The mixture A₅BC in a three-dimensional trap, with Gaussian forces

Five bosons A of mass 4, one particle B of mass 1 and one particle C of mass 1 move in ℝ³, each with p²/2m + ½mx² (ħ = ω = 1). A pair at distance r has V = 0.5 exp(−r²/2.25) for AA, V = −2 exp(−r²/2.25) for AB, V = −exp(−r²/2.25) for AC and V = −2 exp(−r²/2.25) for BC. E is the ground-state energy.

Bounds, including those on the pairs' levels, are rounded outwards (lower ones down, upper ones up). The gap and percentages come from the printed numbers.

The total mass is 20 + 1 + 1 = 22. Post's identity makes H − 3/2 a sum of pair terms ½wp² + ½kr² + V, with k = mm′/22 and w = (m + m′)²/(22mm′). Bazley's projection certifies their levels.
pair | number | k | w | √(wk) | first order | level ≥
AA | 10 | 8/11 | 2/11 | 0.36364 | 0.5455 + 0.3700 | 0.9047
AB | 5 | 2/11 | 25/88 | 0.22727 | 0.3409 − 1.0309 | −0.9892
AC | 5 | 2/11 | 25/88 | 0.22727 | 0.3409 − 0.5154 | −0.2688
BC | 1 | 1/22 | 2/11 | 0.09091 | 0.1364 − 0.7704 | −1.2122
So E ≥ 1.5 + 10 × 0.9047 − 5 × 0.9892 − 5 × 0.2688 − 1.2122 = 3.0448.

The internal kinetic energy of A₅ can be reshared, since any normalized mix of pᵢ − P/N, pⱼ − P′/N′ and two species' relative momentum is conjugate to r, with P and P′ their total momenta. A share s from N bosons of total mass M gives like pairs w = 4s/M, and n unlike pairs √w = Σ√(s(N − 1)²/Mn) + √((M + M′)²/22MM′n). A gives 0.57 (was 10/11) to AA, 0.28 (was 1/22) to AB and 0.15 (was 1/22) to AC (0.38 s to optimize).
pair | w, rounded down | √(wk) | first order | level ≥
AA | 0.57 × 1/5 ≥ 0.11400 | 0.2879 | 0.4319 + 0.3921 | 0.8134
AB | [√(0.28 × 4/25) + √(441/2200)]² ≥ 0.43478 | 0.28116 | 0.4217 − 0.9125 | −0.7813
AC | [√(0.15 × 4/25) + √(441/2200)]² ≥ 0.36317 | 0.25696 | 0.3854 − 0.4814 | −0.1866
BC | 2/11 ≥ 0.18181 | 0.09091 | 0.1364 − 0.7704 | −1.2122
Now E ≥ 1.5 + 10 × 0.8134 − 5 × 0.7813 − 5 × 0.1866 − 1.2122 = 3.5823.

From above take exp(−½Σar²), with a = 0.65 for AA, 0.46 for AB, 0.34 for AC and 0.24 for BC. A pair has ⟨r²⟩ = (3/2)R and ⟨exp(−r²/2.25)⟩ = (1 + R/2.25)^(−3/2), where R is its resistance in a network of conductances a. Modes within A have stiffness 5 × 0.65 + 1 × 0.46 + 1 × 0.34 = 4.05. Energies are rounded up.
pair | R | (3/4)a(1/m + 1/m′) | (3/4)kR | ⟨V⟩ | all such pairs
AA | 2/4.05 ≈ 0.49383 | 0.24375 | 0.26937 | 0.37129 | 8.84410
AB | (4/5)/4.05 + 1/2.5103 ≈ 0.59589 | 0.43125 | 0.08126 | −1.40597 | −4.46730
AC | (4/5)/4.05 + 1/1.9173 ≈ 0.7191 | 0.31875 | 0.09806 | −0.65968 | −1.21435
BC | 1/1.2175 ≈ 0.821355 | 0.36000 | 0.02801 | −1.25403 | −0.86602
With the centre of mass, E ≤ 3.7965.

So 3.5823 ≤ E ≤ 3.7965. The gap 0.2142 is 1.4% of the trial state's Σ|⟨V⟩| = 15.3, and resharing closed 72% of Post's. Gaussians of the unrounded widths overshoot the reshared levels by totals of 0.0040 for AA, 0.0191 for AB, 0.0188 for AC and 0.1522 for BC, leaving 0.0201 for the trial state's extra kinetic energy and rounding. Attraction wins, as E is below the free 10.5. Without the trap this state has internal energy −1.321 or less, so some of the atoms bind by themselves.

Changing only AB gives:
V for AB | A's share to AB | Post | reshared | upper
2 exp(−r²/2.25) | 0.026 | 12.505 | 12.669 | 14.254
−exp(−r²/2.25) | 0.17 | 6.646 | 6.933 | 7.194
−4 exp(−r²/2.25) | 0.45 | −4.855 | −3.710 | −3.525